Is there a bond in the 7hπ state of OH⁸⁺?

An electron in ℝ³ has H = −½Δ − 8/r_A − 1/r_B in atomic units, with A and B fixed R apart. In ξ = (r_A+r_B)/R and η = (r_B−r_A)/R, the level that becomes 7h in the united atom, 7hπ, has axial angular momentum m = 1, one node in ξ and 4 nodes in η. With its energy E(R), does W = E + 8/R have a well, or dip under its limit at infinite R?

Bounds are rounded outwards (lower ones down, upper ones up), with distances after "good to" rounded up. The percentage and the limit on t come from the printed numbers, and are rounded down.

3pπ, 4dπ, 5fπ, 6gπ and 7hπ never cross, so at large R they end at −32/9 (n = 3 on A), −2 (n = 4 on A), −32/25 (n = 5 on A), −8/9 (n = 6 on A) and −32/49 (n = 7 on A), 7hπ with parabolic numbers n₁ = 1, n₂ = 4. There W ≈ −32/49 + 7/R − 63/(16R²) − 147/(64R³) (uncertified), which repels at long range through the charges 1 and 7 of the fragments.

With E = −2p²/R², 2r_Ar_B(H−E) is the sum of X = −∂(ξ²−1)∂ + 1/(ξ²−1) + p²(ξ²−1) − 9Rξ on ξ > 1 and Y = −∂(1−η²)∂ + 1/(1−η²) + p²(1−η²) − 7Rη on |η| < 1. X's second eigenvalue α and Y's fifth β grow with p and cancel at the level, so 7hπ lies above a trial energy exactly when α + β > 0 there. On Laguerre and Legendre series, X and Y are diagonal plus a sum of squares. Dropping the squares beyond a cut gives exact floors under α and β, and zeroing the coefficients beyond it gives ceilings. At R = 10, cuts at N Laguerre and L Legendre terms give:
N | L | W ≥ | W ≤ | above −32/49?
3 | 6 | −1.204 | 0.230 | undecided
3 | 8 | −0.517 | 0.116 | yes
3 | 10 | −0.051 | 0.048 | yes
4 | 12 | −0.002 | 0.018 | yes
4 | 14 | 0.012 | 0.015 | yes

By the virial theorem the product RE falls as R grows, with slope −⟨−½Δ⟩. So a floor under E at R keeps W ≥ −32/49 inwards as far as (RE + 8)/(−32/49). From R = 60:
E(60) ≥ −0.671, so RW ≥ 60×(−0.671) + 8 = −32.26, good to 50.
E(50) ≥ −0.675, so RW ≥ 50×(−0.675) + 8 = −25.75, good to 40.
E(40) ≥ −0.681, so RW ≥ 40×(−0.681) + 8 = −19.24, good to 30.
E(30) ≥ −0.691, so RW ≥ 30×(−0.691) + 8 = −12.73, good to 20.
E(20) ≥ −0.713, so RW ≥ 20×(−0.713) + 8 = −6.26, good to 10.
E(10) ≥ −0.786, so RW ≥ 10×(−0.786) + 8 = 0.14, which isn't negative.
These 6 steps (50 ms) prove W ≥ −32/49 for all R ≤ 60. They exclude neither a well above −32/49 nor one beyond 60. The 7/R alone would allow steps of 7/(32/49) ≈ 10.7; the first is 10, and the shortest but the last 10.

At R = 10, E ≤ −0.7856 lies at least 0.132 under −32/49, which is at least 16.5% of the repulsion 8/10. Multiplying both charges by t and dividing R by t multiplies E by t² and the repulsion by t³, so 7hπ would dip under its limit for t < 0.165.